Boundary terms in a cluster bound for the Kondo lattice model on the lattice of corner-sharing octahedra at n = 5/3

Spin-½ electrons move on an infinite three-dimensional lattice with sites A, B and C in each cell. Each site i also has a localized spin ½, labelled i′. Each cell's bonds, with the far end's cell offset in brackets, are A–B, A–C, B–C, A–B(1,0,0), A–C(1,0,0), B–A(0,1,0), B–C(0,1,0), C–A(0,0,1), C–B(0,0,1), A–C(1,0,−1), A–B(1,−1,0), B–C(0,1,−1). Each site has eight bonds.

  H = −Σ_bonds t T_ij + Σ_sites J_K S_i·S_i′,

with T_ij = Σ_σ (c†_iσ c_jσ + h.c.), n_i = n_i↑ + n_i↓ and S_i the spin at i. Here t = 1 and J_K = 1.5. There are n = 5/3 electrons per site, or 5 per cell, and e is the ground-state energy per site.

Take the cluster A011 B101 C110 A111, with sites numbered 1 to 4 in that order. Sites are named by position, so B100 is site B of cell (1,0,0). Which equalities between the means of equivalent operators raise its lower bound on e most, starting from equal weights?

Bounds are rounded outwards (lower ones down, upper ones up). Gaps and percentages come from the printed numbers.

Averaging a ground state over the lattice's symmetries keeps its energy and gives equivalent terms equal means. All sites are equivalent. So if a cluster operator h has the same total coefficient, for each type of term, as one cell of H − μ Σ n_i, then 3e − 5μ = ⟨h⟩, which is at least the lowest level λ of h over all sectors of particle number and Sᶻ. Each bound has its own best μ, and a cluster's means refer to a mixture of the lowest states of h with the right density. The cluster has the bonds 12 13 23 24 34. Equal weights give
  h = −2.4(T_12 + T_13 + T_23 + T_24 + T_34) + 1.125(S_1·S_1′ + S_2·S_2′ + S_3·S_3′ + S_4·S_4′) − μ[0.75(n_1 + n_2 + n_3 + n_4)],
and e ≥ −1.8155 at μ ≈ 4.75. The largest sector has 346 states. Some of the means that should agree are (uncertified)
  T_12 0.596, T_23 −0.379;
  n_1 1.614, n_2 1.719.

Upper bounds come from trial states. Uncorrelated sites, filled at random so as to minimize just the on-site terms, have energy −0.375. A Fermi sea among frozen local spins (hardly any net spin) gives e ≤ −1.1592. Separate rods holding 1/2 of the bonds, in matrix-product states of bond dimension 50, give e ≤ −0.9343. A gap is the distance from a lower bound to −1.1592, relative to the energy −0.375 + 1.1592 = 0.7842 gained over the uncorrelated sites.

If operators F and G are equivalent in the lattice, a multiple of F − G may be added to h, and the best one forces ⟨F⟩ = ⟨G⟩. Below, operators are averaged over the permutations generated by (2 3) and (1 4). We write d_i = n_i↑ n_i↓, X_ij = Σ_σ (c†_iσ c_jσ + h.c.) n_i,−σ, Y_ij = Σ_σ (c†_iσ c_jσ + h.c.)(n_i,−σ − n_j,−σ)² and S_ij = ½ c†_i σ c_j + h.c. (σ being the Pauli matrices). For the five types of operator whose means disagree most, among simple ones on up to three orbitals, imposing just the most violated relation gives
  n_2 T_13 − n_1 T_23, with mean 1.819: e ≥ −1.7045;
  T_12 − T_23, with mean 0.975: e ≥ −1.6978;
  X_21 − X_23, with mean 0.902: e ≥ −1.6991;
  d_2 T_13 − d_1 T_23, with mean 0.844: e ≥ −1.7124;
  n_2 S_1′·S_2′ − n_2 S_2′·S_3′, with mean 0.289: e ≥ −1.8061.
Each step below makes such trials and keeps the best, reoptimizing all coefficients. An arrow is a translation, and ~ another symmetry.
step | F | G | their sites | ⟨F⟩, ⟨G⟩ before | both after | lower bound | its rise as a share of the starting gap
1 | T_12 | T_23 | A011 B101 ~ B101 C110 | 0.596, −0.379 | 0.346 | −1.6978 | 18%
2 | n_1 n_2 | n_2 n_3 | A011 B101 ~ B101 C110 | 2.717, 2.396 | 2.720 | −1.6343 | 10%
3 | d_1 S_1′·S_2′ | d_2 S_2′·S_3′ | A011 B101 ~ B101 C110 | −0.024, −0.310 | 0.016 | −1.6223 | 1.8%
4 | Y_23 | Y_12 | B101 C110 ~ A011 B101 | 0.064, 0.006 | 0.016 | −1.6196 | 0.4%
5 | S_2′·S_23 | S_1′·S_12 | B101 C110 ~ A011 B101 | 0.206, 0.167 | 0.176 | −1.6140 | 0.9%
6 | d_2 S_1′·S_3′ | d_1 S_2′·S_3′ | B101 A011 C110 ~ A011 B101 C110 | 0.088, 0.048 | 0.054 | −1.6098 | 0.6%
7 | d_2 S_3·S_3′ | d_2 S_1·S_1′ | B101 C110 ~ B101 A011 | −0.146, −0.165 | −0.150 | −1.6069 | 0.4%
8 | S_2′·S_12 | S_1′·S_12 | B101 A011 ~ A011 B101 | 0.199, 0.166 | 0.172 | −1.6034 | 0.5%
9 | S_1·S_2′ | S_2·S_3′ | A011 B101 ~ B101 C110 | −0.049, −0.061 | −0.056 | −1.6016 | 0.3%

Steps 2, 3, 4, 5, 6, 7, 8 and 9 bring in operators that h did not contain. Rounded to three decimals, the final certificate, at μ = 4.581, adds to h
  2.38(T_12 − T_23) + 1.629(n_1 n_2 − n_2 n_3) − 0.274(d_1 S_1′·S_2′ − d_2 S_2′·S_3′) + 0.454(Y_23 − Y_12) + 1.558(S_2′·S_23 − S_1′·S_12) + 0.571(d_2 S_1′·S_3′ − d_1 S_2′·S_3′) + 1.945(d_2 S_3·S_3′ − d_2 S_1·S_1′) + 0.931(S_2′·S_12 − S_1′·S_12) + 0.912(S_1·S_2′ − S_2·S_3′).
With 0, 1, 2, … electrons the lowest levels are about 0.00, −11.45, −20.46, −23.90, −26.71, −27.710, −27.710, −27.710, −27.709. The proved minimum gives e ≥ [−27.7105 + 4.581 × 5]/3 ≥ −1.6019. A separate certificate, not shown, has less rounded coefficients, and its own minimum over all particle numbers gives −1.6016.

Optimizing the weights of H's terms imposes 3 relations and gives −1.6278. Whole families (on any orbitals, primed or not), with P_ij = c†_i↑ c†_i↓ c_j↓ c_j↑ + h.c. and R_kij = c†_k↑ c†_k↓ (c_i↓ c_j↑ + c_j↓ c_i↑) + h.c., add to that:
family | more relations | lower bound | share of that gap closed
+ S_k·S_ij | 4 | −1.6055 | 4.8%
+ d_k S_i·S_j | 10 | −1.6098 | 3.8%
+ n_k S_i·S_j | 10 | −1.6100 | 3.8%
+ S_i·S_j | 4 | −1.6130 | 3.2%
+ X_ij | 2 | −1.6251 | 0.6%
+ R_kij | 1 | −1.6258 | 0.4%
+ n_i d_j | 2 | −1.6259 | 0.4%
+ d_i | 1 | −1.6261 | 0.4%
+ n_k T_ij | 1 | −1.6263 | 0.3%
+ d_k T_ij | 1 | −1.6263 | 0.3%
+ P_ij | 1 | −1.6274 | 0.1%
+ the families on up to two orbitals together | 13 | −1.6121 | 3.4%
+ the families on up to three orbitals together | 40 | −1.5883 | 8.4%
The first eight families' largest mismatches at the optimized weights are S_2′·S_23 0.229 against S_2′·S_12 0.170; d_1 S_1′·S_2′ −0.024 against d_2 S_2′·S_3′ −0.289; n_1 S_1′·S_2′ −0.032 against n_2 S_2′·S_3′ −0.556; S_1′·S_2′ −0.008 against S_2′·S_3′ −0.267; X_12 0.325 against X_21 0.313; R_213 0.021 against R_123 0.008; n_1 d_2 1.074 against n_2 d_1 1.067; d_2 0.671 against d_1 0.668.
The families n_i n_j, Y_ij and d_i d_j, with three relations in all, gain next to nothing alone and have no row. The last row took 0.6 s from a warm start, and the nine chosen relations reach 94% of its gain over their starting point.

The gap 0.4291 of the best bound splits among the terms of H by the difference of their uncertified means:
term | coefficient per site | mean in the bound | in the best trial state | part of the gap
S_i·S_i′ | 1.5 | −0.1870 | −0.0247 | 0.243
T_ij | −4 | 0.3269 | 0.2805 | 0.186

Result: −1.5883 ≤ e ≤ −1.1592, a gap of 55%. The lower bound comes from adding the families on up to three orbitals together, by a separate certificate that is not shown.